Ground-space overlaps and the gap of a 5-state chain with a matrix-product ground state

On an infinite chain with the states |0⟩, |1⟩, |2⟩, |3⟩, |4⟩, Ω has amplitudes ⋯A(s₁)A(s₂)⋯, where
A(0) = [[0,1,0], [0,0,1], [1,0,0]]
A(1) = [[0,2,0], [0,0,−2], [−1,0,0]]
A(2) = [[0,0,1], [2,0,0], [0,−2,0]]
A(3) = [[1,0,0], [0,1,0], [0,0,−2]]
A(4) = [[0,2,0], [0,0,1], [−1,0,0]]
In H = Σhᵢ, each h projects 2 adjacent sites on the kernel of their density matrix in Ω. Bound the bulk gap Δ.

All bounds are rounded outwards (lower ones down, upper ones up). Percentages come from the printed bounds.

The entries of A(s₁)A(s₂) give the 2-site states that occur in Ω:
(1,1): 2|02⟩ + 4|12⟩ + |20⟩ − |21⟩ − |24⟩ + |33⟩ + 4|42⟩
(1,2): |03⟩ + 2|13⟩ − 2|22⟩ + |30⟩ + 2|31⟩ + 2|34⟩ + 2|43⟩
(1,3): |00⟩ − 2|01⟩ + |04⟩ + 2|10⟩ − 4|11⟩ + 2|14⟩ − 2|23⟩ + |32⟩ + 2|40⟩ − 4|41⟩ + 2|44⟩
(2,1): |00⟩ − |01⟩ − |04⟩ − 2|10⟩ + 2|11⟩ + 2|14⟩ + 2|23⟩ + 2|32⟩ + |40⟩ − |41⟩ − |44⟩
(2,2): −2|02⟩ + 4|12⟩ + 2|20⟩ + 4|21⟩ + 4|24⟩ + |33⟩ − 2|42⟩
(2,3): −2|03⟩ + 4|13⟩ + 2|22⟩ + |30⟩ − 2|31⟩ + |34⟩ − 2|43⟩
(3,1): |03⟩ − |13⟩ − 4|22⟩ − 2|30⟩ + 2|31⟩ + 2|34⟩ − |43⟩
(3,2): |00⟩ + 2|01⟩ + 2|04⟩ − |10⟩ − 2|11⟩ − 2|14⟩ − 2|23⟩ + 4|32⟩ − |40⟩ − 2|41⟩ − 2|44⟩
(3,3): |02⟩ − |12⟩ − 2|20⟩ + 4|21⟩ − 2|24⟩ + 4|33⟩ − |42⟩
They span 9 of 25 dimensions. Products of length 2 span all 3×3 matrices and 3 sites have exactly 9 zero-energy states. So on any longer stretch those differ only by their end indices, and Ω is the infinite chain's only one.

Lower bounds. Let εₘ be the least nonzero level of m consecutive terms with open ends. Terms more than 1 apart commute, so their products are ≥ 0, and ‖h‖ ≤ 1. Squaring the block and adding its translates, as Knabe did, then gives Δ ≥ (mεₘ − 1)/(m − 1), which no length below makes positive. A semidefinite program also finds a γ for which H² − γH splits into positive m-term pieces and positive distant products, so Δ ≥ γ.
m | largest matrix | εₘ ≥ | unknowns in the program | γ | seconds
2 | 47 | 0.0657 | 56 | fails (≈ −0.54) | 0.07
3 | 219 | 0.0968 | 2322 | 0.0592 | 7

The transfer map E(X) = ΣA(s)XA(s)ᵀ is [[1,9,1], [4,1,6], [3,4,4]] on X₁₁,X₂₂,X₃₃ and [[1,−1,2], [−4,−2,2], [−3,−2,−2]] on X₁₂,X₂₃,X₃₁ (likewise transposed). From (x − 11)(x² + 5x + 1)(x³ + 3x² + 6x − 26)² = 0 its top eigenvalue is λ = 11, with left eigenvector L = diag(46, 67, 64) and right R = diag(1, 1, 1). The next in modulus is −4.79, so the correlation length is 1.20.

Inner products of n-site ground states are entries of Eⁿ, here block by block:
E²: [[40,22,59], [26,61,34], [31,47,43]]; [[−1,−3,−4], [−2,4,−16], [11,11,−6]]
E³: [[305,618,408], [372,431,528], [348,498,485]]; [[23,15,0], [30,26,36], [−15,−21,56]]
They fix δ = ‖G_XY G_YZ − G_XYZ‖, where G projects on the zero-energy states of adjacent stretches X, Y, Z. Following Fannes, Nachtergaele and Werner, cover the chain by blocks XY of m terms, s = |X| = |Z| sites apart. Each is at least εₘ(1 − G), and those projectors add up to an operator with gap at least 1 − 2δ. Averaging over the s placements gives Δ ≥ (s/m)εₘ(1 − 2δ):
2+1+2 sites: δ ≤ 0.715, no bound
2+2+2 sites: δ ≤ 0.295, Δ ≥ (2/3)·0.0968·0.41 ≥ 0.0264
Nachtergaele's martingale method instead sorts an excitation by the leftmost site Z at which it leaves the ground space. If YZ has n sites and m terms, X is infinite and δ√n < 1, then Δ ≥ εₘ(1 − δ√n)²/m:
∞+2+1 sites: δ ≤ 0.333, δ√3 ≤ 0.577, Δ ≥ 0.0657·0.423²/2 ≥ 0.00587
∞+3+1 sites: δ ≤ 0.128, δ√4 ≤ 0.256, Δ ≥ 0.0968·0.744²/3 ≥ 0.0178

One site has density matrix [[177,−106,0,0,95], [−106,516,0,0,114], [0,0,570,0,0], [0,0,0,369,0], [95,114,0,0,315]]/1947. A single mode Σₓe^(ikx)(Oₓ − ⟨O⟩)Ω is orthogonal to Ω, so Δ is at most its energy f/S, where f and S are the Fourier sums over all x of ⟨O₀†HOₓ⟩ and of the connected Cₓ = ⟨O₀†Oₓ⟩. Cₓ and S come from unrounded values. The 9 best distinct bounds from the |s⟩⟨t|, with k the best multiple of π/2 or π/3 for each O:
O | ⟨O⟩ | C₀, C₁, C₂ | f | k | S | Δ ≤
|1⟩⟨0| | −0.0544 | 0.0879, −0.0113, 0.00507 | 0.09086 − 0.0002492 cos k | π | 0.1285 | 0.710
|1⟩⟨2| | 0 | 190/649, 0.0295, −0.0233 | 0.3084 + 0.01806 cos k | π/2 | 0.3392 | 0.910
|1⟩⟨3| | 0 | 123/649, −160/7139, 0.00216 | 0.1921 − 0.01713 cos k | π | 0.2328 | 0.899
|1⟩⟨4| | 38/649 | 0.158, −0.0149, 0.00411 | 0.157 + 0.00586 cos k | π | 0.203 | 0.745
|2⟩⟨0| | 0 | 1/11, −0.0142, −0.00133 | 0.084473 − 0.018399 cos k | 2π/3 | 0.11345 | 0.826
|2⟩⟨1| | 0 | 172/649, 0.0295, −0.0233 | 0.2439 + 0.02357 cos k | π/2 | 0.3114 | 0.784
|2⟩⟨3| | 0 | 123/649, −112/7139, −0.00830 | 0.1974 − 0.01761 cos k | 2π/3 | 0.2202 | 0.937
|2⟩⟨4| | 0 | 105/649, −0.0276, −0.000722 | 0.154 − 0.0377 cos k | 2π/3 | 0.199 | 0.869
|3⟩⟨0| | 0 | 1/11, −72/7139, 0.00209 | 0.0975 − 0.00820 cos k | π | 0.114 | 0.928
Optimizing a plane wave of one tensor that replaces the A's on 1, 2, 3 sites (36, 180, 900 parameters, 7 s) gives Δ ≤ 0.152, 0.136, 0.134 at k = π.

So 0.0592 ≤ Δ ≤ 0.134, a width of 56% of the upper bound. Overlapping blocks reach 20% of the upper bound, and the martingale method 13%.